# A lower bound from sets of anticommuting Pauli strings: the out-of-plane π electrons of the cyanomethyl radical with its C1–H4 and C1–H5 bonds stretched to 1.45 Å

The cyanomethyl radical (C₂H₂N, SMILES [CH2]C#N, with its heavy atoms numbered from the left), with its C1–H4 and C1–H5 bonds stretched from 1.07 to 1.45 Å. Bond lengths in Å: C2–N 1.16. We keep 3 electrons in 3 atom-centred combinations of ROHF/cc-pVDZ orbitals of the doublet, and freeze the other 18. They are 1 = p(C1), 2 = p(C2), 3 = p(N). Only the Coulomb integrals (pp|qq) are kept, and the mean field of the others is included in h.

H = Σ h_pq E_pq + ½ Σ (pq|rs) (E_pq E_rs − δ_qr E_ps), where E_pq = a†_p↑ a_q↑ + a†_p↓ a_q↓. It is defined by these rounded integrals, in units of 10 millihartree, with h_pq = h_qp and (pq|rs) = (qp|rs) = (rs|pq). Any others are zero.
h11 = −94, h22 = −111, h33 = −109, h12 = −16, h13 = 5, h23 = −20
(11|11) = 59, (11|22) = 33, (11|33) = 20, (22|22) = 65, (22|33) = 39, (33|33) = 74

Proved bounds are rounded outwards, and the gaps between them come from the printed numbers. Means, estimates and other approximate numbers below are rounded one at a time, so a list of them can miss its exact total in the last digit, and one that shows as zero may just be small. The bounds and gains that are used to compare choices come from unrounded coefficients, so a proof with rounded ones can differ from them. Choices that are combined are tuned again together, so their gains do not simply add.

The aim is to bound the lowest energy E with two up and one down electron from below, mainly by using which terms of H anticommute.

## Pauli strings

Give each spin orbital a qubit, and write a string as its 3 up qubits, a dot and its 3 down qubits. The Jordan–Wigner mapping turns an occupation into (1 − Z)/2, and a hop a†_p a_q + a†_q a_p into (XZ…ZX + YZ…ZY)/2, running from p to q. With fixed numbers of up and down electrons, exchanging X and Y in a half that has an even number of each, as all of ours do, leaves a string's mean unchanged. So we may add up the coefficients of such equivalent strings, and later use whichever of them is convenient. Then E is the mean, in the ground state, of
−172.5 + 5.75 ZII·III + 3.25 IZI·III + 6.5 IIZ·III + 5.75 III·ZII + 3.25 III·IZI + 6.5 III·IIZ + 8.25 ZZI·III + 5 ZIZ·III + 14.75 ZII·ZII + 8.25 ZII·IZI + 5 ZII·IIZ + 9.75 IZZ·III + 8.25 IZI·ZII + 16.25 IZI·IZI + 9.75 IZI·IIZ + 5 IIZ·ZII + 9.75 IIZ·IZI + 18.5 IIZ·IIZ + 8.25 III·ZZI + 5 III·ZIZ + 9.75 III·IZZ − 16 XXI·III + 5 XZX·III − 20 IXX·III − 16 III·XXI + 5 III·XZX − 20 III·IXX

Each string P has P² = 1, so 1 ± P = (1 ± P)²/2 is a square. Bounding every string by itself gives E ≥ −172.5 − 254.5 = −427.

## A trial state

H is small enough to diagonalize numerically, so we use the ground state and its energy to choose a short trial state, allowing up to nine configurations and 36 determinants in all. For an upper bound, mix these configurations, where |↑02⟩ means a†_1↑ a†_3↑ a†_3↓ acting on the vacuum, and so on:
φ1 = |↑↑↓⟩ − 2|↑↓↑⟩ + |↓↑↑⟩
φ2 = |↑02⟩
φ3 = |↑20⟩
φ4 = |02↑⟩
φ5 = |20↑⟩
φ6 = |0↑2⟩
φ7 = |2↑0⟩
The determinant |↑↑↓⟩ has the energy −94 − 111 − 109 + 33 + 20 + 39 = −222. By the Slater–Condon rules, the lower triangle of ⟨φi|H + 222|φj⟩ is
φ1: 0
φ2: −60, 24
φ3: −60, 0, 37
φ4: 48, 0, 5, 34
φ5: 48, −5, 0, 0, 24
φ6: 0, −16, 0, 20, 0, 45
φ7: 0, 0, 16, 0, −20, 0, 48
Take ψ = 9 φ1 + 10 φ2 + 9 φ3 − 8 φ4 − 8 φ5 + 4 φ6 − 4 φ7. Then ⟨ψ|H + 222|ψ⟩ = −28659 and ⟨ψ|ψ⟩ = 827, so E ≤ −222 − 28659/827 ≤ −256.65.

## Using the numbers of electrons

A term c P wastes |c| + c ⟨P⟩, which we work out, like the later slacks and sums of squares, from unrounded means. In ψ, the strings with only Z waste about 135.8, because they can't all take their best signs at once, and the others waste 34.5. But the numbers of electrons are fixed, so
M↑ = 1 + ZII·III + IZI·III + IIZ·III
M↓ = −1 + III·ZII + III·IZI + III·IIZ
are zero. So we can add ½ (M B + B M) for any B, which is the product M B without the pairs of strings that anticommute. Each string in B adds its coefficient to all its products with a single Z, so it can reduce several of them at once. We can also subtract a product (1 ± P)(1 ± P′) of commuting strings, which is a square, and wastes little if one factor nearly vanishes in ψ. We let B have a constant, each single Z and each hop with a nonzero (pq|rr), and allow every product in which P and P′ are single Z, or are ZZ that share a Z. We expect good multiples to cancel the strings whose signs are wrong for ψ, and to leave large ones with the right sign, as the next step will need those. To find the multiples, we don't use ψ, but look ahead, and tune them for a high bound together with sets of anticommuting strings of any size, with a small penalty on the products. We keep those multiples throughout, though others may suit single strings or pairs better. With multiples that were tuned numerically, together with anticommuting sets, adding
M↑ (−2.75 − 2.75 ZII·III − 5.5 IZI·III − 4.25 IIZ·III − 4.75 III·ZII − 8.5 III·IZI − 6 III·IIZ) + M↓ (−2 + 0.25 ZII·III − 3.5 IZI·III − 0.25 IIZ·III − III·ZII − 7.25 III·IZI − 1.5 III·IIZ)
and subtracting
0.75(1 − ZIZ·III)(1 − ZII·IIZ) + 0.25(1 + IZZ·III)(1 + IZI·IIZ) + (1 + IIZ·IZI)(1 + IIZ·IIZ)
leaves the constant −197.5 and these strings.

| string | coefficient | mean in ψ |
| --- | --- | --- |
| IZI·III | −1.5 | 0.18 |
| IIZ·III | −0.25 | −0.57 |
| ZIZ·III | −1.25 | 0.18 |
| ZII·ZII | 10.25 | −0.61 |
| IZZ·III | −0.25 | −0.61 |
| IZI·IZI | 4.25 | −0.25 |
| IIZ·IIZ | 10.25 | −0.48 |
| III·ZIZ | 2.5 | 0.13 |
| XXI·III | −16 | 0.62 |
| XZX·III | 5 | −0.35 |
| IXX·III | −20 | 0.69 |
| III·XXI | −16 | 0.61 |
| III·XZX | 5 | 0.37 |
| III·IXX | −20 | 0.71 |

The products waste about 0.5. Now the strings with only Z waste about 18.3 and the others 34.5, and bounding each by itself gives E ≥ −197.5 − 112.5 = −310.

## Pairs of anticommuting strings

Two strings anticommute when the number of places at which they have different letters, neither of them I, is odd. If all the strings in A = Σ c P anticommute with each other, their cross terms cancel and A² = Σ c². So for any r ≥ √(Σ c²), r + A ≥ (r + A)²/2r ≥ 0, and the whole set costs r in place of Σ |c|. We take r to be that root, rounded up. A small term x that joins a large term z then adds only about x²/2z. So we expect a string whose mean is small to do best with a partner that is large and already has the right sign. A large string can be divided among several sets, and it is best divided in proportion to the sizes of its partners.

Searching numerically through the 28 inequivalent pairs for the best bound, and then dropping any that add little, gives these.

| set | r | slack in ψ |
| --- | --- | --- |
| −1.3 XXI·III + 1.3 XZX·III | 1.84 | 0.58 |
| 3.7 XZX·III − 3.7 IXX·III | 5.24 | 1.41 |
| −1.5 IZI·III − 1.5 IYY·III | 2.13 | 0.83 |
| −14.7 XXI·III − 14.8 IYY·III | 20.86 | 1.59 |
| 10.25 ZII·ZII − 10.2 III·XXI | 14.47 | 1.97 |
| 2.5 III·ZIZ − 2.5 III·XXI | 3.54 | 2.35 |
| −1.4 III·XXI + 1.4 III·XZX | 1.98 | 1.64 |
| 10.25 IIZ·IIZ − 10.2 III·IXX | 14.47 | 2.27 |
| 3.6 III·XZX − 3.6 III·IXX | 5.1 | 3.87 |
| 4.25 IZI·IZI − 4.3 III·IYY | 6.05 | 1.93 |
| −1.9 III·XXI − 1.9 III·IYY | 2.69 | 0.19 |

That leaves, outside any set,
−0.25 IIZ·III − 1.25 ZIZ·III − 0.25 IZZ·III
whose sizes add up to 1.75, with a slack of about 1.82 in ψ.
Hence E ≥ −197.5 − 1.84 − 5.24 − 2.13 − 20.86 − 14.47 − 3.54 − 1.98 − 14.47 − 5.1 − 6.05 − 2.69 − 1.75 = −277.62.

## Larger sets

The same square shows that the means of anticommuting strings obey the uncertainty relation Σ ⟨P⟩² ≤ 1. The bound above, with its best shares, would be reached if each string had the mean −c/r of its set, or ±1 outside any set. A larger set can help only if those means break the relation. Repeat the numerical search, with sets of any size. Its result includes eight larger sets. The table has the three with the largest r, and for comparison four random sets, cut to their three largest strings. The last column is what each would add alone to the pairs' bound (computed, not proved).

| source | strings | means that reach the bound | their sum of squares | the same sum in ψ | gain |
| --- | --- | --- | --- | --- | --- |
| the search | III·ZIZ, III·XXI, III·IYY | −0.71, 0.71, 0.71 | 1.50 | 0.89 | 1.3 |
| the search | IZI·IZI, XXI·III, IYY·III | −0.71, 0.71, 0.71 | 1.50 | 0.92 | 2.6 |
| the search | IIZ·IIZ, III·XZX, III·IXX | −0.71, −0.71, 0.71 | 1.50 | 0.87 | 2.7 |
| random | IZI·III, XXI·III, IYY·III | 0.71, 0.71, 0.71 | 1.50 | 0.89 | 1.0 |
| random | ZIZ·III, XXI·III, IYY·III | 1.00, 0.71, 0.71 | 2.00 | 0.89 | 1.2 |
| random | ZII·ZII, III·XXI, III·XZX | −0.71, 0.71, −0.71 | 1.50 | 0.88 | 2.7 |
| random | IZI·IZI, III·XXI, III·IYY | −0.71, 0.71, 0.71 | 1.50 | 0.94 | 1.9 |

In full, that search gives these sets.

| set | r | slack in ψ |
| --- | --- | --- |
| 4.5 ZII·ZII − 3.8 XXI·III + 2.3 XZX·III | 6.33 | 0.42 |
| 4.5 IIZ·IIZ + 2.7 XZX·III − 5.5 IXX·III | 7.61 | 0.71 |
| −1.5 IZI·III − 2.6 XXI·III − 3.1 IYY·III | 4.32 | 0.31 |
| −1.25 ZIZ·III − 2.2 XXI·III − 2.6 IYY·III | 3.63 | 0.26 |
| 4.25 IZI·IZI − 7.4 XXI·III − 8.8 IYY·III | 12.26 | 0.56 |
| 5.75 ZII·ZII − 5.1 III·XXI + 2.3 III·XZX | 8.03 | 2.24 |
| 5.75 IIZ·IIZ + 2.7 III·XZX − 7.3 III·IXX | 9.68 | 2.71 |
| 2.5 III·ZIZ − 10.9 III·XXI − 12.7 III·IYY | 16.93 | 1.62 |

That leaves, outside any set,
−0.25 IIZ·III − 0.25 IZZ·III
whose sizes add up to 0.5, with a slack of about 0.80 in ψ.
Hence E ≥ −197.5 − 6.33 − 7.61 − 4.32 − 3.63 − 12.26 − 8.03 − 9.68 − 16.93 − 0.5 = −266.79.

## Result

So −266.79 ≤ E ≤ −256.65 is proved for this Hamiltonian. The window is 10.14 wide (about 101 millihartree). Diagonalizing in floating point gives E ≈ −257.07, which isn't part of the proof.

# The same method for one C–H σ bond and two lone pairs of formaldonitrone with its C–N bond stretched to 2.35 Å

Formaldonitrone (CH₃NO, SMILES C=[NH+][O-]), with its C–N bond stretched from 1.29 to 2.35 Å. It lies in the xy plane. Bond lengths in Å: C–H5 1.07. We keep 6 electrons in 4 localized RHF/cc-pVDZ orbitals, and freeze the other 18. Filled in the mean field: 1 = σ(C–H5), 2 = p(O), 3 = pz(C). Empty: 4 = σ*(C–H5). Only the repulsion integrals that round to at least 30 millihartree in size are kept, and the mean field of the others is included in h.

H = Σ h_pq E_pq + ½ Σ (pq|rs) (E_pq E_rs − δ_qr E_ps), where E_pq = a†_p↑ a_q↑ + a†_p↓ a_q↓. It is defined by these rounded integrals, in units of 5 millihartree, with h_pq = h_qp and (pq|rs) = (qp|rs) = (rs|pq). Any others are zero.
h11 = −515, h22 = −399, h33 = −404, h44 = −335, h14 = −32
(11|11) = 139, (11|22) = 29, (11|33) = 94, (11|44) = 127, (22|22) = 159, (22|33) = 33, (22|44) = 28, (33|33) = 103, (33|44) = 89, (44|44) = 129
(13|13) = 10, (14|14) = 30
(33|14) = 19
(13|34) = 6

The aim is to bound the lowest energy E with three up and three down electrons from below, mainly by using which terms of H anticommute.

## Pauli strings

Give each spin orbital a qubit, and write a string as its 4 up qubits, a dot and its 4 down qubits. With fixed numbers of up and down electrons, exchanging X and Y in a half that has an even number of each, as all of ours do, leaves a string's mean unchanged, and so does exchanging the two halves, in a ground state that is even or odd under reversing all spins. So we may add up the coefficients of such equivalent strings, and later use whichever of them is convenient. Then E is the mean, in that ground state, of
−1140.5 + 215.5 ZIII·IIII + 229.5 IZII·IIII + 141.5 IIZI·IIII + 41.5 IIIZ·IIII + 14.5 ZZII·IIII + 42 ZIZI·IIII + 48.5 ZIIZ·IIII + 34.75 ZIII·ZIII + 14.5 ZIII·IZII + 47 ZIII·IIZI + 63.5 ZIII·IIIZ + 16.5 IZZI·IIII + 14 IZIZ·IIII + 39.75 IZII·IZII + 16.5 IZII·IIZI + 14 IZII·IIIZ + 44.5 IIZZ·IIII + 25.75 IIZI·IIZI + 44.5 IIZI·IIIZ + 32.25 IIIZ·IIIZ − 13 XZIX·IIII − 32 XZZX·IIII − 19 XZZX·IIZI + 10 XZXI·XZXI + 12 XZXI·IIXX + 30 XZZX·XZZX

Bounding every string by itself gives E ≥ −1140.5 − 1256.5 = −2397.

## A trial state

H is small enough to diagonalize numerically, so we use the ground state and its energy to choose a short trial state, allowing up to nine configurations and 36 determinants in all. For an upper bound, mix these configurations, where |2220⟩ means a†_1↑ a†_1↓ a†_2↑ a†_2↓ a†_3↑ a†_3↓ acting on the vacuum, and so on:
φ1 = |2220⟩
φ2 = |0222⟩
The determinant |2220⟩ has the energy −2·515 − 2·399 − 2·404 + 139 + 159 + 103 + 4·29 + 4·94 + 4·33 − 2·10 = −1631. By the Slater–Condon rules, the lower triangle of ⟨φi|H + 1631|φj⟩ is
φ1: 0
φ2: 30, 346
Take ψ = 10 φ1 − φ2. Then ⟨ψ|H + 1631|ψ⟩ = −254 and ⟨ψ|ψ⟩ = 101, so E ≤ −1631 − 254/101 ≤ −1633.51.

## Using the numbers of electrons

A term c P wastes |c| + c ⟨P⟩, which we work out, like the later slacks and sums of squares, from unrounded means. In ψ, the strings with only Z waste about 653.4, and the others waste 110.1. But the numbers of electrons are fixed, so
M↑ = 2 + ZIII·IIII + IZII·IIII + IIZI·IIII + IIIZ·IIII
is zero. So we can add ½ (M B + B M) for any B, which is the product M B without the pairs of strings that anticommute. With multiples that were tuned numerically, together with anticommuting sets, adding
M↑ (1.5 − 14.75 ZIII·IIII − 3 IZII·IIII − 27.25 IIZI·IIII − 11 IIIZ·IIII − 34.75 IIII·ZIII − 17.75 IIII·IZII − 25.75 IIII·IIZI − 15.25 IIII·IIIZ + 11.75 XZZX·IIII)
and subtracting
22(1 + IZII·IIII)(1 + IIII·IZII) + 9.75(1 + IZII·IIII)(1 − IIII·IIIZ) + 9.5(1 + ZIIZ·IIII)(1 − ZIII·IZII) + 13.5(1 + ZIIZ·IIII)(1 + ZIII·IIIZ) + 3.5(1 + IIZZ·IIII)(1 + IIZI·IIIZ)
leaves the constant −1251.75 and these strings.

| string | coefficient | mean in ψ |
| --- | --- | --- |
| ZIII·IIII | 118 | −0.98 |
| IZII·IIII | 135.75 | −1.00 |
| IIZI·IIII | 37 | −1.00 |
| IIIZ·IIII | 0.25 | 0.98 |
| ZZII·IIII | −3.25 | 0.98 |
| ZIIZ·IIII | −0.25 | −1.00 |
| ZIII·IZII | −28.5 | 0.98 |
| ZIII·IIZI | −13.5 | 0.98 |
| IZZI·IIII | −13.75 | 1.00 |
| IZII·IIZI | −27 | 1.00 |
| IZII·IIIZ | 0.25 | −0.98 |
| IIZZ·IIII | 2.75 | −0.98 |
| XZIX·IIII | −1.25 | 0.00 |
| XIZX·IIII | 11.75 | 0.00 |
| XZZX·IIII | −8.5 | 0.00 |
| XZZX·IIZI | −19 | 0.00 |
| XZXI·XZXI | 10 | 0.00 |
| XZXI·IIXX | 12 | 0.00 |
| XZZX·XZZX | 30 | −0.20 |

The products waste about 0.1. Now the strings with only Z waste about 4.3 and the others 86.6, and bounding each by itself gives E ≥ −1251.75 − 472.75 = −1724.5.

## Pairs of anticommuting strings

Searching numerically through the 66 inequivalent pairs for the best bound, and then dropping any that add little, gives these.

| set | r | slack in ψ |
| --- | --- | --- |
| 28.2 ZIII·IIII + 11.75 XIZX·IIII | 30.55 | 2.91 |
| 20.4 ZIII·IIII − 8.5 XZZX·IIII | 22.1 | 2.10 |
| 45.5 ZIII·IIII − 19 XZZX·IIZI | 49.31 | 4.71 |
| −13.75 IZZI·IIII + 3.4 XZXI·XZXI | 14.17 | 0.42 |
| −27 IZII·IIZI + 6.6 XZXI·XZXI | 27.8 | 0.80 |
| 37 IIZI·IIII + 12 XZXI·IIYY | 38.9 | 1.90 |
| −13.5 ZIII·IIZI + 5.6 XZZX·XZZX | 14.62 | 0.28 |
| 23.9 ZIII·IIII + 10 XZZX·YZZY | 25.91 | 0.50 |
| −3.25 ZZII·IIII + 1.4 XZZX·YZZY | 3.54 | 0.08 |
| −28.5 ZIII·IZII + 11.9 XZZX·YZZY | 30.89 | 0.60 |
| 2.75 IIZZ·IIII + 1.1 XZZX·YZZY | 2.97 | 0.06 |

That leaves, outside any set,
135.75 IZII·IIII + 0.25 IIIZ·IIII − 0.25 ZIIZ·IIII + 0.25 IZII·IIIZ − 1.25 XZIX·IIII
whose sizes add up to 137.75, with a slack of about 2.25 in ψ.
Hence E ≥ −1251.75 − 30.55 − 22.1 − 49.31 − 14.17 − 27.8 − 38.9 − 14.62 − 25.91 − 3.54 − 30.89 − 2.97 − 137.75 = −1650.26.

## Larger sets

Repeat the numerical search, with sets of any size. Its result includes ten larger sets. The table has the three with the largest r, and for comparison four random sets, cut to their three largest strings. The last column is what each would add alone to the pairs' bound (computed, not proved).

| source | strings | means that reach the bound | their sum of squares | the same sum in ψ | gain |
| --- | --- | --- | --- | --- | --- |
| the search | ZIII·IIII, XZXI·XZXI, YZYI·IIYY, XZZX·YZZY | −0.92, −0.24, −0.31, −0.39 | 1.15 | 1.00 | 1.3 |
| the search | ZIII·IIII, XZZX·IIZI, YZYI·XZXI, YZYI·IIYY | −0.92, 0.39, −0.24, −0.31 | 1.15 | 0.96 | 1.8 |
| the search | IIZI·IIII, XZXI·XZXI, XZXI·IIYY, IIYY·YZYI | −0.95, −0.24, −0.31, −0.31 | 1.15 | 1.00 | 1.5 |
| random | ZIII·IIII, XZXI·XZXI, XZXI·IIYY | −0.92, −0.24, −0.31 | 1.00 | 0.96 | 0.0 |
| random | ZIII·IIZI, XZIX·IIII, IIYY·XZXI | 0.92, 1.00, −0.31 | 1.95 | 0.96 | 0.9 |
| random | IZII·IIIZ, IIII·XZZX, XZXI·IIXX | −1.00, 0.39, −0.31 | 1.24 | 0.96 | 0.0 |
| random | IZII·IIIZ, IIZI·XZZX, XZXI·IIYY | −1.00, 0.39, −0.31 | 1.24 | 0.96 | 0.0 |

In full, that search gives these sets.

| set | r | slack in ψ |
| --- | --- | --- |
| −10.9 ZIII·IZII + 5.2 XIZX·IIII + 0.5 XZXI·XZXI + 0.4 XZXI·IIYY | 12.1 | 1.42 |
| −17.6 ZIII·IZII − 8.5 XZZX·IIII + 0.8 XZXI·XZXI + 0.7 XZXI·IIYY | 19.58 | 2.33 |
| 48.1 ZIII·IIII − 19 XZZX·IIZI + 2.1 YZYI·XZXI + 1.8 YZYI·IIYY | 51.8 | 4.65 |
| 69.9 ZIII·IIII + 3.2 XZXI·XZXI + 2.8 YZYI·IIYY + 27.6 XZZX·YZZY | 75.28 | 1.30 |
| −3.25 ZZII·IIII + 0.1 XZXI·XZXI + 0.1 YZYI·IIYY + 1.3 XZZX·YZZY | 3.51 | 0.07 |
| 2.75 IIZZ·IIII + 0.1 XZXI·XZXI + 0.1 YZYI·IIYY + 1.1 XZZX·YZZY | 2.97 | 0.06 |
| −13.5 ZIII·IIZI + 6.55 XIZX·IIII + 0.5 IIXX·XZXI | 15.02 | 1.79 |
| 37 IIZI·IIII + 1.5 XZXI·XZXI + 1.3 XZXI·IIYY + 1.3 IIYY·YZYI | 37.08 | 0.08 |
| −13.75 IZZI·IIII + 0.6 XZXI·XZXI + 0.5 XZXI·IIYY + 0.5 IIYY·YZYI | 13.79 | 0.04 |
| −27 IZII·IIZI + 1.1 XZXI·XZXI + XZXI·IIYY + IIYY·YZYI | 27.06 | 0.06 |

That leaves, outside any set,
135.75 IZII·IIII + 0.25 IIIZ·IIII − 0.25 ZIIZ·IIII + 0.25 IZII·IIIZ − 1.25 XZIX·IIII
whose sizes add up to 137.75, with a slack of about 2.25 in ψ.
Hence E ≥ −1251.75 − 12.1 − 19.58 − 51.8 − 75.28 − 3.51 − 2.97 − 15.02 − 37.08 − 13.79 − 27.06 − 137.75 = −1647.69.

## Result

So −1647.69 ≤ E ≤ −1633.51 is proved for this Hamiltonian. The window is 14.18 wide (about 71 millihartree). Diagonalizing in floating point gives E ≈ −1633.58, which isn't part of the proof.